Which parts of the repulsion open the window

Example 1: the anion C₂NO⁻ (SMILES [N-]=C=C=O), in the valence orbitals of 6-31G

The anion C₂NO⁻ (SMILES [N-]=C=C=O, with its heavy atoms numbered from the left). Its nuclei are fixed at these points, in Å:
N 0 0 1.931
C2 0 0 0.713
C3 0 0 −0.563
O 0 0 −1.802
We keep 20 electrons in 16 localized RHF/6-31G valence orbitals, freeze 8 core electrons and leave out everything beyond the span of the intrinsic atomic orbitals (built on a minimal ANO-RCC basis). Filled in Hartree–Fock: 1 = sp(N), 2 = px(N), 3 = σ(N–C2), 4 = πy(N–C2), 5 = σ(C2–C3), 6 = πx(C2–C3), 7 = σ(C3–O), 8 = πy(C3–O), 9 = sp(O), 10 = px(O). Empty: 11 = σ*(N–C2), 12 = πy*(N–C2), 13 = πx*(N–C2–C3), 14 = σ*(C2–C3), 15 = σ*(C3–O), 16 = πy*(C3–O).

H is the Hamiltonian in these orbitals, defined by its integrals rounded to doubles, and E₀ is its lowest singlet energy, in this finite basis and not the continuum. Energies are in millihartree, measured from the Hartree–Fock energy, rounded to −204.83285 hartree. Hartree–Fock means the solution that our iterations reach, which need not be the lowest. Bounds are proved, rounding errors included, and other numbers are only computed. The bounds are rounded outwards, and the windows between them come from the printed numbers. A solve can stop short of its optimum, usually by under 0.1 millihartree, so two solves of the same program can differ slightly.

A lower bound L comes from a semidefinite program that writes H − L as a sum of squares, plus terms that vanish at this electron number and spin. The P, Q and G conditions supply the squares O†O in which O is a sum of terms a_p a_q (P), of terms a†_p a†_q (Q), or of terms a†_p a_q and a constant (G). The T2′ condition supplies (C + u)†(C + u) + (C + v)(C + v)†, whose three-body parts cancel. Here C is a sum of cubic terms a†_p a_q a_r, and u and v are sums of single annihilators. The T1 condition supplies C†C + CC† with C a sum of terms a_p a_q a_r. For a singlet, T1 and T2′ each split by the spin of C, into a doublet and a quartet part. The quartet part of T2′ has no u or v, so it is plain T2. The dual program minimizes the energy over one- and two-electron density matrices that give the vanishing terms a zero mean and no allowed square a negative one. No real state need have these relaxed density matrices. A square's mean is a quadratic form in its coefficients, so each condition says that this form's matrix has no negative eigenvalue. To write it, we normal-order the terms with respect to Hartree–Fock, and count distinct products of spin-orbital operators as orthonormal.

In the tables of lower bounds, each row adds its own conditions to P, Q and G. T2′ there means its doublet part. Some rows restrict the index triples pqr of C, but not u and v. Occupied means filled in Hartree–Fock. Before the bound comes the lowest eigenvalue of the added matrix at the relaxed density matrices of P, Q and G (in the last row, of T1 and the T2 quartet at those of T2′), in thousandths. A negative eigenvalue is a violation, and any above −0.05 is shown as 0. Upper bounds come from selected-CI trial states of up to about a million determinants. For each state we try two or more choices of orbitals and starting point, suggested by a rough solve with the whole T2′ doublet, and keep the most promising. The number in brackets after each upper bound is the state's second-order perturbation correction, which estimates how far the bound is from the truth, unless the search has missed a lower state. Where a second-order correction has too many terms to sum, we estimate it from a random sample of them.

Write H as its Hartree–Fock energy plus F + V, where F is the Fock operator and V the repulsion, both normal-ordered with respect to Hartree–Fock. Without V the lower bound would be exact: the orbital energies have a gap of 368, and for any chemical potential μ in that gap, F − μ(N̂ − N) is a sum of squares, where N̂ counts the electrons and N is their number. To see what makes it inexact we now alter H, and let E₀ be the lowest singlet energy of each altered Hamiltonian.

First we replace V by λV, to see how fast each window opens. Second order (MP2) gives E₀ ≈ −195.8 λ². From the second table on, the exponent is the power of λ that the window follows since the table before, wherever both windows exceed 0.02.

At λ = 0.4, second order gives −31.3, and E₀ ≤ −32.717 (0.00).
conditions | T2′ triples | lowest eigenvalue | E₀ ≥ | window
P, Q and G alone | 0 | – | −39.691 | 6.974
T1 | – | −1.5 | −36.901 | 4.184
T2 quartet | – | −1.6 | −35.950 | 3.233
T2′ with p occupied | 2560 | −2.8 | −34.348 | 1.631
T2′ in full | 4096 | −4.1 | −32.768 | 0.051
T2′, T1 and the T2 quartet | – | 0 | −32.768 | 0.051

At λ = 0.5, second order gives −49.0, and E₀ ≤ −51.915 (0.00).
conditions | T2′ triples | lowest eigenvalue | E₀ ≥ | window | exponent
P, Q and G alone | 0 | – | −63.408 | 11.493 | 2.2
T1 | – | −2.4 | −58.903 | 6.988 | 2.3
T2 quartet | – | −2.6 | −57.546 | 5.631 | 2.5
T2′ with p occupied | 2560 | −4.6 | −54.912 | 2.997 | 2.7
T2′ in full | 4096 | −6.9 | −52.044 | 0.129 | 4.2
T2′, T1 and the T2 quartet | – | 0 | −52.044 | 0.129 | 4.2

At λ = 0.7, second order gives −95.9, and E₀ ≤ −105.574 (0.00).
conditions | T2′ triples | lowest eigenvalue | E₀ ≥ | window | exponent
P, Q and G alone | 0 | – | −131.333 | 25.759 | 2.4
T1 | – | −5.2 | −121.784 | 16.210 | 2.5
T2 quartet | – | −6.2 | −119.700 | 14.126 | 2.7
T2′ with p occupied | 2560 | −9.7 | −113.865 | 8.291 | 3.0
T2′ in full | 4096 | −16.2 | −106.172 | 0.598 | 4.6
T2′, T1 and the T2 quartet | – | 0 | −106.171 | 0.597 | 4.6

At λ = 1, second order gives −195.8, and E₀ ≤ −232.142 (−0.02).
conditions | T2′ triples | lowest eigenvalue | E₀ ≥ | window | exponent
P, Q and G alone | 0 | – | −311.677 | 79.535 | 3.2
T1 | – | −22.8 | −284.180 | 52.038 | 3.3
T2 quartet | – | −28.1 | −283.102 | 50.960 | 3.6
T2′ with p occupied | 2560 | −30.3 | −270.880 | 38.738 | 4.3
T2′ in full | 4096 | −62.8 | −236.332 | 4.190 | 5.5
T2′, T1 and the T2 quartet | – | 0 | −236.332 | 4.190 | 5.5

At λ = 1.3, second order gives −330.9, and E₀ ≤ −573.529 (−0.26).
conditions | T2′ triples | lowest eigenvalue | E₀ ≥ | window | exponent
P, Q and G alone | 0 | – | −698.768 | 125.239 | 1.7
T1 | – | −25.4 | −662.653 | 89.124 | 2.1
T2 quartet | – | −31.3 | −663.205 | 89.676 | 2.2
T2′ with p occupied | 2560 | −45.8 | −642.380 | 68.851 | 2.2
T2′ in full | 4096 | −113.3 | −585.563 | 12.034 | 4.0
T2′, T1 and the T2 quartet | – | −1.0 | −585.563 | 12.034 | 4.0

Now we go back to the true F and V, but keep only some classes of V's terms. The class (pq|rs) holds the terms that move one electron from q to p and another from s to r, and their adjoints, where f is a filled orbital and e an empty one.
- (fe|fe): double excitations.
- (fe|ef): exchange between a hole and a particle.
- (ff|ee): attraction between a hole and a particle.
- (ff|ff): scattering of two holes.
- (ee|ee): scattering of two particles.
- (ff|fe): a hole making a particle–hole pair.
- (ee|fe): a particle making a particle–hole pair.
We start from the double excitations alone. Each round tries adding each other class, and keeps the addition that leaves the narrowest T2′ window. We never keep the attraction without both kinds of scattering, which balance it. Before each result we give the first-order change in energy, from the previous trial state. The count of electrons is for the new trial state.

Round 1.
added | first-order change | electrons in empty orbitals | E₀ ≤ | with P, Q and G, ≥ | window | lowest T2′ eigenvalue | with T2′, ≥ | window
nothing, so (fe|fe) alone | – | 0.188 | −192.04 (0.00) | −234.98 | 42.94 | −22.8 | −192.09 | 0.05
(fe|ef) | 80.4 | 0.096 | −137.27 (0.00) | −163.33 | 26.06 | −10.5 | −137.47 | 0.20
(ff|ee), (ff|ff) and (ee|ee) | −94.5 | 0.788 | −390.05 (−0.02) | −574.45 | 184.40 | −167.7 | −397.91 | 7.86
(ff|ff) | 56.7 | 0.111 | −150.40 (0.00) | −162.77 | 12.37 | −5.7 | −151.51 | 1.11
(ee|ee) | 53.2 | 0.114 | −152.48 (0.00) | −164.13 | 11.65 | −3.8 | −153.84 | 1.36
(ff|fe) | 0.0 | 0.226 | −204.05 (−0.01) | −268.30 | 64.25 | −31.8 | −205.63 | 1.58
(ee|fe) | 0.0 | 0.205 | −197.93 (−0.01) | −257.84 | 59.91 | −28.5 | −198.72 | 0.79
We add (fe|ef).

Round 2.
added | first-order change | electrons in empty orbitals | E₀ ≤ | with P, Q and G, ≥ | window | lowest T2′ eigenvalue | with T2′, ≥ | window
(ff|ee), (ff|ff) and (ee|ee) | −47.6 | 0.256 | −215.19 (0.00) | −278.80 | 63.61 | −43.3 | −218.29 | 3.10
(ff|ff) | 29.6 | 0.064 | −113.96 (0.00) | −122.48 | 8.52 | −3.1 | −114.41 | 0.45
(ee|ee) | 27.2 | 0.066 | −115.44 (0.00) | −123.38 | 7.94 | −2.2 | −115.96 | 0.52
(ff|fe) | 0.0 | 0.107 | −141.73 (0.00) | −175.68 | 33.95 | −13.3 | −142.37 | 0.64
(ee|fe) | 0.0 | 0.102 | −139.67 (0.00) | −171.81 | 32.14 | −12.8 | −140.18 | 0.51
We add (ff|ff).

Last, we sort V's terms by how local they are. Put each empty orbital with the filled orbital that it has the largest exchange integral with. That gives the domains {1}, {2}, {3, 11}, {4, 12}, {5, 14}, {6, 13}, {7, 15}, {8, 16}, {9} and {10}, each with one pair of electrons. We keep all of F. The only terms that the last row lacks are those that transfer two electrons between domains.
terms kept | first-order change | electrons in empty orbitals | E₀ ≤ | with P, Q and G, ≥ | window | lowest T2′ eigenvalue | with T2′, ≥ | window
all four indices in one domain | – | 0.149 | −82.74 (0.00) | −83.09 | 0.35 | −4.7 | −82.76 | 0.02
also those that leave each electron in its own domain | −1.1 | 1.142 | −157.79 (0.00) | −185.33 | 27.54 | −55.3 | −160.17 | 2.38
also those that swap electrons between two domains | 36.0 | 0.209 | −138.82 (0.00) | −177.95 | 39.13 | −52.8 | −140.23 | 1.41
also those that transfer one electron in all | −7.9 | 0.298 | −205.23 (0.00) | −294.46 | 89.23 | −88.0 | −209.60 | 4.37

Example 2: the cyanate ion with its N–C–O angle at 135°, in 3-21G

The definitions and methods carry over from above, with every symbol now referring to this example.

The cyanate ion (CNO⁻, SMILES N#C[O-]), with its N–C–O angle set to 135°. Its nuclei are fixed at these points, in Å:
N 0.245 1.127 0
C −0.317 0.102 0
O 0.023 −1.062 0
We keep 16 electrons in 24 localized RHF/3-21G orbitals, and freeze 6 core electrons. Filled in Hartree–Fock: 1 = sp(N), 2 = σ(N–C), 3 = π(N–C), 4 = πz(N–C), 5 = σ(C–O), 6 = sp(O), 7 = pz(O), 8 = p(O). Empty: 9 = π*(N–C), 10 = σ*(N–C), 11 = πz*(N–C–O), 12 = σ*(C–O). Outer (empty, and beyond the valence shells): 13–16 = s, px, py, pz on N; 17–20 = s, px, py, pz on C; 21–24 = s, px, py, pz on O.

Energies are in millihartree, measured from the Hartree–Fock energy, rounded to −166.16527 hartree.

Occupied means filled in Hartree–Fock, and outer orbitals are the empty ones beyond the valence shells.

Write H as its Hartree–Fock energy plus F + V, where F is the Fock operator and V the repulsion, both normal-ordered with respect to Hartree–Fock. Without V the lower bound would be exact: the orbital energies have a gap of 514, and for any chemical potential μ in that gap, F − μ(N̂ − N) is a sum of squares, where N̂ counts the electrons and N is their number.

First we raise the energy of every empty orbital in F by δ, which weakens the correlation. Let E₂ be the second-order (MP2) energy. From the second table on, the exponent is the power of E₂ that the window follows since the table before, wherever both windows exceed 0.02.

At δ = 2000, E₂ = −139.8 and E₀ ≤ −139.270 (−0.16).
conditions | T2′ triples | lowest eigenvalue | E₀ ≥ | window
P, Q and G alone | 0 | – | −167.750 | 28.480
T1 | – | −1.4 | −158.487 | 19.217
T2 quartet | – | −1.0 | −153.414 | 14.144
T2′ with a repeated index | 1680 | −1.0 | −164.635 | 25.365
T2′ in full | 13824 | −4.2 | −139.545 | 0.275
T2′, T1 and the T2 quartet | – | 0 | −139.545 | 0.275

At δ = 600, E₂ = −226.7 and E₀ ≤ −226.627 (−0.85).
conditions | T2′ triples | lowest eigenvalue | E₀ ≥ | window | exponent
P, Q and G alone | 0 | – | −276.474 | 49.847 | 1.2
T1 | – | −3.9 | −261.382 | 34.755 | 1.2
T2 quartet | – | −3.5 | −254.959 | 28.332 | 1.4
T2′ with a repeated index | 1680 | −2.9 | −271.937 | 45.310 | 1.2
T2′ in full | 13824 | −12.5 | −228.063 | 1.436 | 3.4
T2′, T1 and the T2 quartet | – | 0 | −228.063 | 1.436 | 3.4

At δ = 300, E₂ = −264.4 and E₀ ≤ −265.737 (−1.5).
conditions | T2′ triples | lowest eigenvalue | E₀ ≥ | window | exponent
P, Q and G alone | 0 | – | −326.905 | 61.168 | 1.3
T1 | – | −5.6 | −309.472 | 43.735 | 1.5
T2 quartet | – | −5.6 | −302.785 | 37.048 | 1.7
T2′ with a repeated index | 1680 | −4.3 | −321.890 | 56.153 | 1.4
T2′ in full | 13824 | −18.3 | −268.296 | 2.559 | 3.8
T2′, T1 and the T2 quartet | – | 0 | −268.296 | 2.559 | 3.8

At δ = 0, E₂ = −321.7 and E₀ ≤ −329.629 (−3.1).
conditions | T2′ triples | lowest eigenvalue | E₀ ≥ | window | exponent
P, Q and G alone | 0 | – | −414.179 | 84.550 | 1.7
T1 | – | −10.5 | −393.335 | 63.706 | 1.9
T2 quartet | – | −10.8 | −386.436 | 56.807 | 2.2
T2′ with a repeated index | 1680 | −8.0 | −408.249 | 78.620 | 1.7
T2′ in full | 13824 | −31.7 | −335.667 | 6.038 | 4.4
T2′, T1 and the T2 quartet | – | −0.3 | −335.666 | 6.037 | 4.4

At δ = −200, E₂ = −384.0 and E₀ ≤ −439.241 (−11.6).
conditions | T2′ triples | lowest eigenvalue | E₀ ≥ | window | exponent
P, Q and G alone | 0 | – | −591.281 | 152.040 | 3.3
T1 | – | −33.0 | −561.015 | 121.774 | 3.7
T2 quartet | – | −30.3 | −557.042 | 117.801 | 4.1
T2′ with a repeated index | 1680 | −20.6 | −581.086 | 141.845 | 3.3
T2′ in full | 13824 | −84.2 | −467.304 | 28.063 | 8.7
T2′, T1 and the T2 quartet | – | −3.9 | −464.871 | 25.630 | 8.2

Now we go back to the true F and V, but keep only some classes of V's terms.
We start from the double excitations alone.

Round 1.
added | first-order change | electrons in empty orbitals | E₀ ≤ | with P, Q and G, ≥ | window | lowest T2′ eigenvalue | with T2′, ≥ | window
nothing, so (fe|fe) alone | – | 0.227 | −316.93 (−1.3) | −384.49 | 67.56 | −20.1 | −318.61 | 1.68
(fe|ef) | 154.6 | 0.105 | −218.06 (−0.49) | −259.60 | 41.54 | −10.9 | −218.81 | 0.75
(ff|ee), (ff|ff) and (ee|ee) | −139.0 | 0.890 | −590.18 (−8.6) | −802.36 | 212.18 | −139.2 | −611.07 | 20.89
(ff|ff) | 75.3 | 0.142 | −260.43 (−0.57) | −283.09 | 22.66 | −3.8 | −263.53 | 3.10
(ee|ee) | 80.0 | 0.141 | −256.81 (−0.56) | −278.34 | 21.53 | −3.4 | −259.95 | 3.14
(ff|fe) | 0.0 | 0.288 | −342.11 (−2.9) | −452.11 | 110.00 | −36.0 | −348.54 | 6.43
(ee|fe) | 0.0 | 0.290 | −351.16 (−3.9) | −483.53 | 132.37 | −45.9 | −359.25 | 8.09
We add (fe|ef).

Round 2.
added | first-order change | electrons in empty orbitals | E₀ ≤ | with P, Q and G, ≥ | window | lowest T2′ eigenvalue | with T2′, ≥ | window
(ff|ee), (ff|ff) and (ee|ee) | −62.8 | 0.238 | −311.96 (−1.5) | −390.16 | 78.20 | −29.9 | −316.33 | 4.37
(ff|ff) | 34.7 | 0.074 | −189.76 (−0.26) | −204.86 | 15.10 | −2.5 | −190.81 | 1.05
(ee|ee) | 36.8 | 0.074 | −187.82 (−0.25) | −202.25 | 14.43 | −2.3 | −188.89 | 1.07
(ff|fe) | 0.0 | 0.118 | −226.09 (−0.86) | −281.31 | 55.22 | −14.1 | −227.98 | 1.89
(ee|fe) | 0.0 | 0.119 | −229.89 (−1.1) | −291.46 | 61.57 | −16.1 | −231.92 | 2.03
We add (ff|ff).

Round 3.
added | first-order change | electrons in empty orbitals | E₀ ≤ | with P, Q and G, ≥ | window | lowest T2′ eigenvalue | with T2′, ≥ | window
(ff|ee) and (ee|ee) | −70.6 | 0.238 | −311.96 (−1.5) | −390.16 | 78.20 | −29.9 | −316.33 | 4.37
(ee|ee) | 25.9 | 0.057 | −167.43 (−0.16) | −174.27 | 6.84 | −1.0 | −168.48 | 1.05
(ff|fe) | 0.0 | 0.081 | −194.84 (−0.45) | −212.52 | 17.68 | −2.8 | −196.35 | 1.51
(ee|fe) | 0.0 | 0.083 | −198.04 (−0.51) | −217.90 | 19.86 | −3.3 | −199.81 | 1.77
We add (ee|ee).

Last, we sort V's terms by how local they are. Put each empty orbital with the filled orbital that it has the largest exchange integral with. That gives the domains {1, 13, 15}, {2, 10}, {3, 9, 14, 18}, {4, 11, 16, 20}, {5, 12, 17, 19}, {6, 21, 23}, {7, 24} and {8, 22}, each with one pair of electrons.
terms kept | first-order change | electrons in empty orbitals | E₀ ≤ | with P, Q and G, ≥ | window | lowest T2′ eigenvalue | with T2′, ≥ | window
all four indices in one domain | – | 0.136 | −91.29 (0.00) | −92.12 | 0.83 | −6.9 | −91.32 | 0.03
also those that leave each electron in its own domain | −1.0 | 0.180 | −202.27 (−0.06) | −212.51 | 10.24 | −11.7 | −202.80 | 0.53
also those that swap electrons between two domains | 16.7 | 0.196 | −197.67 (−0.06) | −221.27 | 23.60 | −14.4 | −198.40 | 0.73
also those that transfer one electron in all | 0.4 | 0.255 | −288.81 (−1.4) | −394.27 | 105.46 | −45.3 | −294.47 | 5.66